The one-dimensional exponential model of [Li–H–H–H]³⁺

Three electrons on a continuous line repel by w(r) = exp(−r/2), in atomic units. Fixed nuclei of charges 3, 1, 1 and 1 at x = −6, −2, 2 and 6 attract each with v(x) = −3 exp(−|x + 6|/2) − exp(−|x + 2|/2) − exp(−|x − 2|/2) − exp(−|x − 6|/2). E is the lowest doublet, and E′ the lowest quartet. Nuclear repulsion is not included.

Bounds, including those on v and orbital energies, are rounded outwards (lower ones down, upper ones up). Gaps come from the printed numbers.

Cutting the line at ±15 with Neumann conditions can only lower E, and v ≥ −0.036 outside. With one, two or three electrons out there, their repulsion dropped and the rest bounded as below, the energy is at least −3.804 − 0.036 = −3.840, −2.242 − 2 × 0.036 = −2.314 or −3 × 0.036 = −0.108. So a lower bound for |x| < 15 holds on the whole line, up to −3.840.

At the nuclei, v(−6) = −3 − exp(−2) − exp(−4) − exp(−6) = −3.156, v(−2) = −3 exp(−2) − 1 − exp(−2) − exp(−4) = −1.560, v(2) = −3 exp(−4) − exp(−2) − 1 − exp(−2) = −1.326 and v(6) = −3 exp(−6) − exp(−4) − exp(−2) − 1 = −1.161. Inside the cuts, orbitals 1 to 6 have energies of at least −2.242, −1.369, −1.108, −0.953, −0.784, −0.708. Dropping w gives E ≥ −2 × 2.242 − 1.369 = −5.853.

A preliminary trial state gives E ≤ −4.74. Bazley's inequality w ≥ P[P(w + c)⁻¹P]⁻¹P − c holds for any projection P and shift c > 0. If P keeps the orbital products with energy under the cutoff −4.74 + 3c, all others stay at or above −4.74, and a finite matrix gives the bound. Projected singly, the pairs in the orbitals (1,1,2), even or odd under exchange, would trade means for harmonic means:
pair | number | ⟨w⟩ | 1/⟨1/(w + 0.1)⟩ − 0.1
(1,1) even | 1 | 0.701 | 0.646
(1,2) odd | 1.5 | 0.420 − 0.062 ≈ 0.358 | 0.289
(1,2) even | 0.5 | 0.420 + 0.062 ≈ 0.482 | 0.355
First order is about −5.853 + 0.701 + 1.5 × 0.358 + 0.5 × 0.482 ≈ −4.374. The cutoff −4.44 keeps 17 doublets and gives −4.780. The best trial state's main configurations in the first eight orbitals have these uncertified weights.
orbitals | energy | in that matrix's lowest state | in the best trial state
(1,1,4) | −2 × 2.242 − 0.953 = −5.437 | 0.5054 | 0.5128
(1,1,3) | −2 × 2.242 − 1.108 = −5.592 | 0.3571 | 0.3464
(1,1,2) | −2 × 2.242 − 1.369 = −5.853 | 0.1341 | 0.1255
(1,2,4) | −2.242 − 1.369 − 0.953 = −4.564 | 0.0020 | 0.0024
(1,3,4) | −2.242 − 1.108 − 0.953 = −4.303 | left out | 0.0020
(1,4,6) | −2.242 − 0.953 − 0.708 = −3.903 | left out | 0.0014
(2,2,4) | −2 × 1.369 − 0.953 = −3.691 | left out | 0.0010
all others | – | 0.0014 | 0.0085

Rayleigh–Ritz with walls at ±15 gives upper bounds, and gaps are relative to w's effect, 1.11.
c | cutoff | Neumann states | lower | upper | gap | time
0.1 | −4.44 | 17 | −4.780 | −4.728 | 4.7% | 40 ms
0.3 | −3.84 | 41 | −4.761 | −4.737 | 2.2% | 40 ms
0.7 | −2.64 | 207 | −4.7495 | −4.7434 | 0.55% | 80 ms
1 | −1.74 | 527 | −4.7474 | −4.7443 | 0.28% | 0.21 s
So −4.7474 ≤ E ≤ −4.7443. Removing electrons in turn (the least spin is lowest, by Lieb–Mattis) leaves [Li–H–H–H]⁴⁺ in [−3.80307, −3.80296], costing 0.94123 to 0.94444, then [Li–H–H–H]⁵⁺ in [−2.24132, −2.24130], costing 1.56164 to 1.56177.

The same method encloses the other state.
state | bound without w (inside the cuts) | main orbitals and weight | lower | upper | minus E
lowest quartet | −4.719 | (1,2,4), 71% | −4.17068 | −4.17053 | [0.57362, 0.57687]

Moving the four nuclei gives:
spacings | nuclear repulsion | that plus E | E′ − E
3, 3, 3 | 5w(3) + 4w(6) + 3w(9) = 1.3481 | [−3.9210, −3.9180] | [0.53958, 0.54311]
3.5, 3.5, 3.5 | 5w(3.5) + 4w(7) + 3w(10.5) = 1.0054 | [−3.9649, −3.9619] | [0.54948, 0.55293]
4, 4, 4 | 5w(4) + 4w(8) + 3w(12) = 0.75738 | [−3.9901, −3.9869] | [0.57362, 0.57687]
4.5, 4.5, 4.5 | 5w(4.5) + 4w(9) + 3w(13.5) = 0.5749 | [−4.0043, −4.0011] | [0.60312, 0.60675]
5.5, 5.5, 5.5 | 5w(5.5) + 4w(11) + 3w(16.5) = 0.3368 | [−4.0190, −4.0128] | [0.65885, 0.66574]
The total falls at each step outwards.